He₂³⁺ at a bond length of 2.5, lowest πu state: finding a lower bound with a short, complete proof

An electron moves around two fixed nuclei on the z axis: A, of charge 2, at z = −1.25, and B, of charge 2, at z = 1.25. Its distances are a from A and b from B. E is the lowest level with angular momentum 1 about the z axis. In atomic units, without the constant Coulomb energy between A and B,
  H = −∇²/2 + V, with V = −2/a − 2/b.
A large variational calculation gives a computed E, which guides the searches but is not used in the proofs. The task is to prove a lower bound without a basis set, and to find an upper bound.

Use the prolate spheroidal coordinates λ = 2(a + b)/5 and μ = 2(a − b)/5, and let p = λ² − μ², so that λ ≥ 1, −1 ≤ μ ≤ 1 and V = −16λ/(5p). The lowest state is unique and has no nodes beyond those that its symmetry forces, so it is χ times a function of λ and μ that is even in μ, where χ = x + iy. As ∇²χ = 0, ∇²(χf) = χΔf, where Δf = ∇²f + 2∇χ·∇f/χ. Then
  |∇λ|² = 16(λ² − 1)/(25p), |∇μ|² = 16(1 − μ²)/(25p), ∇λ·∇μ = 0, Δλ = 64λ/(25p), Δμ = −64μ/(25p).

The local energy of φ = χ exp(−S) is
  W = Hφ/φ = V + ΔS/2 − |∇S|²/2.
For any state ψ of this form, integration by parts gives ⟨ψ|H − W|ψ⟩ = ∫|∇ψ − ψ∇φ/φ|²/2 ≥ 0, so E ≥ inf W (Barta's inequality). Here S must be finite inside the region. It may have cusps, but no kink across a surface, which would add a delta function to W. To be checked by hand, the proof must be short, so allow at most 25 terms in the numerator of W minus a constant, as one fraction in λ and μ. Limits are for ε → 0⁺. Proved bounds are rounded outwards, the window comes from the printed bounds, and its percentage is rounded up.

A beam search adds simple terms to S one at a time, within that limit, with constants sized from the variational calculation. At each step it keeps up to three forms of S, judged by their gap to the computed E and the length of the numerator, and in all it tries about 100. The steps below retrace the winning form, and show in hindsight that all but the last fall short of the final bound. Each new term is compared with others that are picked afterwards, from those that do clearly worse, or from the best few of those that are too long for the search.

Start with S = αλ, for which
  W = −8α²(λ² − 1)/(25p) + 16(2α − 5)λ/(25p).
A search over simple configurations finds a few that bound inf W from above.
  At λ = 1, μ = 1 − ε (at B), εW tends to C₁ = 16α/25 − 8/5, which must not be negative.
  At λ = 2, μ = 1 (on the axis, 1.3 from B), W is W₁ = −8α²/25 + 64α/75 − 32/15.
So inf W ≤ W₁ + C₁ = −8α²/25 + 112α/75 − 56/15 = −448/225 − 8(3α − 7)²/225. Whatever the coefficients, that is at most −1.99.

Some candidates for a term βf, with all the coefficients optimized (computed):
  f | terms in the numerator | best β | inf W
  ln(3 − μ²) | 10 | 1.3 | −1.33
  λμ² | 8 | −0.58 | −1.44
  ln(λ) | 6 | no gain (meaning under about 1% of what is left to gain)
The winning form has f = ln(3 − μ²), for which Δf = (32(5μ² − 1)/(3 − μ²) + 64(μ⁴ − μ²)/(3 − μ²)²)/(25p), so that S = αλ + β ln(3 − μ²) and
  W = −8α²(λ² − 1)/(25p) + 16(2α − 5)λ/(25p) − 16β(1 − μ²)/(25p(3 − μ²)) + 64βμ²/(25p(3 − μ²)) − 32(β² + β)μ²(1 − μ²)/(25p(3 − μ²)²).
A search over simple configurations finds a few that bound inf W from above.
  At λ = 2, μ = 2/3 (1.7 from B), W is W₁ = −27α²/100 − 36β²/2645 + 18α/25 + 1917β/26450 − 9/5.
  At λ = 1.5, μ = 0.5 (1.3 from B), W is W₂ = −α²/5 − 48β²/3025 + 24α/25 + 8β/605 − 12/5.
So inf W ≤ W₁/2 + W₂/2 = −47α²/200 − 23586β²/1600225 + 21α/25 + 274277β/6400900 − 21/10, which is concave. Whatever the coefficients, that is at most −1.318.

Some candidates for a term γf, with all the coefficients optimized (computed):
  f | terms in the numerator | best γ | inf W
  λ² | 16 | no gain
  ln(1 + λ + μ) + ln(1 + λ − μ) | 30 | −0.24 | −1.311
  μ⁴ | 13 | 0.12 | −1.307
  1/λ | 22 | 0.13 | −1.316
The winning form has f = μ⁴, for which Δf = 64(3μ² − 7μ⁴)/(25p), so that S = αλ + β ln(3 − μ²) + γμ⁴ and
  W = −8α²(λ² − 1)/(25p) + 16(2α − 5)λ/(25p) + 96γμ²(1 − μ²)/(25p) − 128γμ⁴/(25p) − 16β(1 − μ²)/(25p(3 − μ²)) + 64βμ²/(25p(3 − μ²)) − 32βμ²(1 − μ²)/(25p(3 − μ²)²) − 8(1 − μ²)(4γμ³ − 2βμ/(3 − μ²))²/(25p).
A search over simple configurations finds a few that bound inf W from above.
  At λ = 1.5, μ = 0.75 (0.94 from B), W is W₁ = −32α²/135 − 3584β²/114075 + 56βγ/325 − 189γ²/800 + 256α/225 + 17152β/68445 − 2γ/5 − 128/45.
  At λ = 2, μ = 2/3 (1.7 from B), W is W₂ = −27α²/100 − 36β²/2645 + 64βγ/1035 − 256γ²/3645 + 18α/25 + 1917β/26450 − 4γ/225 − 9/5.
  At λ = 1.5, μ = 0 (in the midplane), W is W₃ = −8α²/45 + 64α/75 − 64β/675 − 32/15.
So inf W ≤ W₁/10 + 12W₂/25 + 21W₃/50 = −3847α²/16875 − 2919184β²/301728375 + 1052βγ/22425 − 111463γ²/1944000 + 184α/225 + 90636062β/4525925625 − 91γ/1875 − 92/45, which is concave. Whatever the coefficients, that is at most −1.3.

Some candidates for a term δf, with all the coefficients optimized (computed):
  f | terms in the numerator | best δ | inf W
  λ² | 19 | no gain
  ln(2 + λ + μ) + ln(2 + λ − μ) | 45 | −0.38 | −1.2941
  λμ² | 18 | no gain
  μ²/(0.5 + μ²) | 25 | 0.011 | −1.3058
  ln(1 + λ) | 20 | −0.55 | −1.2893
The winning form has f = ln(1 + λ), for which Δf = (64λ/(1 + λ) − 16(λ² − 1)/(1 + λ)²)/(25p), so that S = αλ + β ln(3 − μ²) + γμ⁴ + δ ln(1 + λ).
The optimum has α ≈ 2.01, β ≈ 1.35, γ ≈ 0.117 and δ ≈ −0.554. To leave room to round the coefficients, aim for E ≥ −1.29.

Round the coefficients to fractions one at a time, optimizing the rest again. Repeat with larger denominators, and keep the shortest proof found. With S = 2.005λ + 1.355 ln(3 − μ²) + 0.12μ⁴ − 0.55 ln(1 + λ),
  p(V + 1.29) = 1.29λ² − 3.2λ − 1.29μ²
  pΔS/2 = 2.5664λ − 0.704λ/(1 + λ) + 0.176(λ² − 1)/(1 + λ)² + 0.4608μ² − 1.0752μ⁴ − 0.8672/(3 − μ²) + 4.336μ²/(3 − μ²) − 1.7344μ²/(3 − μ²)² + 1.7344μ⁴/(3 − μ²)²
  p|∇S|²/2 = 0.32(2.005 − 0.55/(1 + λ))²(λ² − 1) + 0.32(1 − μ²)(0.48μ³ − 2.71μ/(3 − μ²))²
The variables separate, as p(W + 1.29) = F + G with
  F = −0.6336λ + 1.29λ² − 0.704λ/(1 + λ) + 0.176(λ² − 1)/(1 + λ)² − 0.32(2.005 − 0.55/(1 + λ))²(λ² − 1)
  G = −0.8292μ² − 1.0752μ⁴ − 0.8672/(3 − μ²) + 4.336μ²/(3 − μ²) − 1.7344μ²/(3 − μ²)² + 1.7344μ⁴/(3 − μ²)² − 0.32(1 − μ²)(0.48μ³ − 2.71μ/(3 − μ²))²
Numerically, F is lowest near λ = 1.56, at 0.29028, and G near μ = 0.73, at −0.28963. As p > 0, it is enough to prove F ≥ 0.29 and G ≥ −0.29.
Clearing the denominators of F,
  N = 125000(1 + λ)(F − 0.29) = 26431 − 32749λ + 9469λ² + 449λ³
Put λ = 1 + v, with v ≥ 0. Then
  N = 3600 − 12464v + 10816v² + 449v³
Rounding each coefficient down gives N ≥ Q, where
  Q = 3600 − 12500v + 10800v² + 449v³
    Its terms come closest to cancelling near v = 0.56, so try simple squares, including some that are small there, and choose among them by linear programming:
    = 5(4 − 7v)²(45 + v) + 20v + 55v² + 204v³
Clearing the denominators of G,
  M = 62500(0.29 + G)(3 − μ²)² = 525 + 36743μ² − 135347μ⁴ + 101775μ⁶ + 53952μ⁸ − 32256μ¹⁰ + 4608μ¹²
Using the symmetry, take 0 ≤ μ ≤ 1. Then
  M = 525 + 36743μ² − 135347μ⁴ + 101775μ⁶ + 53952μ⁸ − 32256μ¹⁰ + 4608μ¹²
    Its terms come closest to cancelling near μ² = 0.54, so try simple squares, including some that are small there, and choose among them by linear programming:
    = 800μ²(6 − 11μ²)² + 270μ²(1 − μ⁴)(6 − 11μ²)² + 10(1 − 2μ²)²(42 + 487μ⁴) + 5(1 − μ²)⁴(42 + 129μ² + μ⁴)/2 + μ²/2 + μ⁴/2 + 2μ⁸ + 203μ¹⁰/2 + 9211μ¹²/2
In the final forms, every term is a product of squares and of factors that are nonnegative in the allowed ranges, so W ≥ −1.29 everywhere, and E ≥ −1.29.

For an upper bound, try ψ = χP exp(−S), with S = αλ and P a polynomial. With the parameters optimized (computed), a constant polynomial gives −1.27508.
For one more term in it, seven candidates are tried. The best, and a few of those that do clearly worse, would give:
  λ²μ²: −1.28087
  λ: −1.27536
  μ²: −1.28522
  λ²: −1.27532
Keep μ².

Take S = 20λ/11 and P = 2 + μ². By the variational principle E ≤ ⟨WP² + |∇P|²/2⟩/⟨P²⟩, where ⟨X⟩ is the mean of X with weight |χ|² exp(−2S). Here
  W = V + ΔS/2 − |∇S|²/2 = 16(40 − 33λ − 40λ²)/(605p)
  P² = 4 + 4μ² + μ⁴
  |∇P|²/2 = 32(μ² − μ⁴)/(25p)
The volume element times |χ|² is proportional to (1 − μ²)(λ² − 1)(λ² − μ²), with μ from 0 to 1 and λ from 1 to ∞. Every integrand is then a polynomial times exp(−kλ), and the integrals Aₙ of λⁿ exp(−kλ) obey Aₙ = A₀ + nAₙ₋₁/k. This gives ⟨1/p⟩ ≈ 0.3891, ⟨λ/p⟩ ≈ 0.6261, ⟨λ²/p⟩ ≈ 1.078, ⟨μ²/p⟩ ≈ 0.07781, ⟨λμ²/p⟩ ≈ 0.1252, ⟨μ²⟩ ≈ 0.1822, ⟨λ²μ²/p⟩ ≈ 0.2156, ⟨μ⁴/p⟩ ≈ 0.03335, ⟨λμ⁴/p⟩ ≈ 0.05367, ⟨μ⁴⟩ ≈ 0.07386 and ⟨λ²μ⁴/p⟩ ≈ 0.09238.
With the exact means, ⟨P²⟩ ≈ 4.802713 and ⟨WP² + |∇P|²/2⟩ ≈ −6.172533, which proves E ≤ −1.28521.

Together, −1.29 ≤ E ≤ −1.28521, a window of 0.00479. The continuum for this symmetry starts at 0, so the state is bound, and the window is at most 0.38% of its binding energy.